The Neumann gap of a polyomino of 20 squares

A · · · · · ·
B C D · E · ·
F G H I J K L
M N O P Q R ·
S · · · T · ·

With ∂ψ/∂n = 0 on the boundary of these 20 unit squares, the continuum −∇² has λ₁ = 0. Bound λ₂. Where does the comparison with a graph lose?

Bounds are rounded outwards (lower ones down, upper ones up). Widths come from the printed bounds.

Let m be the mean of ψ on a square. Over adjacent pairs, Σ(m − m′)² ≤ ∫|∇ψ|², and the variance within the squares is at most ∫|∇ψ|²/π². Adding the variances between and within them gives 1/λ₂ ≤ 1/a + 1/π², where a is the gap of the squares' graph Laplacian.

Dropping BF, CG, FM, GN, IP, JQ and KR leaves a tree. Join every pair of squares by its path. By Cauchy–Schwarz, 20/a is at most the largest total length of the paths through one link.

link | smaller side | sizes | each side's summed distances to it | total length
HO | MNOPQRST | 8, 12 | 15, 26 | 8×12 + 12×15 + 8×26 = 484
HI | EIJKL | 5, 15 | 8, 36 | 5×15 + 15×8 + 5×36 = 375
IJ | EJKL | 4, 16 | 4, 51 | 4×16 + 16×4 + 4×51 = 332
OP | PQRT | 4, 16 | 5, 44 | 4×16 + 16×5 + 4×44 = 320
DH | ABCD | 4, 16 | 6, 39 | 4×16 + 16×6 + 4×39 = 316
CD | ABC | 3, 17 | 3, 55 | 3×17 + 17×3 + 3×55 = 267
PQ | QRT | 3, 17 | 2, 60 | 3×17 + 17×2 + 3×60 = 265
NO | MNS | 3, 17 | 3, 47 | 3×17 + 17×3 + 3×47 = 243
BC | AB | 2, 18 | 1, 72 | 2×18 + 18×1 + 2×72 = 198
JK | KL | 2, 18 | 1, 68 | 2×18 + 18×1 + 2×68 = 190
MN | MS | 2, 18 | 1, 64 | 2×18 + 18×1 + 2×64 = 182
GH | FG | 2, 18 | 1, 46 | 2×18 + 18×1 + 2×46 = 146
AB | A | 1, 19 | 0, 90 | 19 + 90 = 109
KL | L | 1, 19 | 0, 86 | 19 + 86 = 105
MS | S | 1, 19 | 0, 82 | 19 + 82 = 101
QR | R | 1, 19 | 0, 78 | 19 + 78 = 97
QT | T | 1, 19 | 0, 78 | 19 + 78 = 97
EJ | E | 1, 19 | 0, 70 | 19 + 70 = 89
FG | F | 1, 19 | 0, 64 | 19 + 64 = 83

So a ≥ 5/121 and λ₂ ≥ 0.0411. The full Laplacian has the diagonal (1, 3, 3, 2, 1, 3, 4, 4, 3, 4, 3, 1, 3, 3, 3, 3, 4, 2, 1, 1). With 0.143 taken off it, the pivots are 0.857, 1.69, 2.27, 1.42, 0.857, 2.06, 2.40, 2.28, 2.42, 2.28, 2.42, 0.443, 2.07, 1.27, 0.530, −1.85, 5.12, 1.03, 0.596, 0.0055. Only P's is negative, so a > 0.143 and λ₂ ≥ 0.140. From above, try a bilinear ψ with these corner values:

−19 −19   ·   ·   ·   ·   ·   ·
−18 −17 −11  −9  17  16   ·   ·
−17 −15 −10  −3  12  17  22  24
−16 −14  −8   1  10  18  21  24
−17 −15  −7   2  13  17  20   ·
−17 −18   ·   ·  17  16   ·   ·

Summed from A to T, ∫|∇ψ|² = (16 + 28 + 196 + 220 + 84 + 30 + 196 + 442 + 906 + 264 + 100 + 40 + 30 + 298 + 492 + 628 + 238 + 60 + 24 + 52)/6 = 724, ∫ψ² = (11998 + 10114 + 6418 + 2554 + 8682 + 8664 + 5068 + 1120 + 1344 + 7440 + 13738 + 18652 + 8664 + 4504 + 570 + 1834 + 7684 + 13026 + 10110 + 8950)/36 = 25189/6 and ∫ψ = −9/4. Without its mean, ψ gives λ₂ ≤ 0.173. On triangles of diameter h, Crouzeix–Raviart elements with Liu's correction, and conforming linear ones, give these lower and upper bounds:

h | edges | lower | upper | width/upper | time
1 | 134 | 0.149 | 0.174 | 14% | 10 ms
1/2 | 508 | 0.1562 | 0.1657 | 5.7% | 20 ms
1/4 | 1976 | 0.1589 | 0.1627 | 2.3% | 50 ms
1/8 | 7792 | 0.1600 | 0.1615 | 0.93% | 0.4 s (also bounding λ₃ to λ₆)

Test each step on an accurate normalized trial state, of energy 0.1607 (uncertified). Its Σ(m − m′)² is 0.143, which is 89% of that energy. Its means carry 98.7% of the norm, and their Rayleigh quotient on the graph is 0.145, against a ≈ 0.143. The largest jumps in m are 0.16 at HI, 0.15 at OP, 0.14 at IJ and 0.13 at PQ.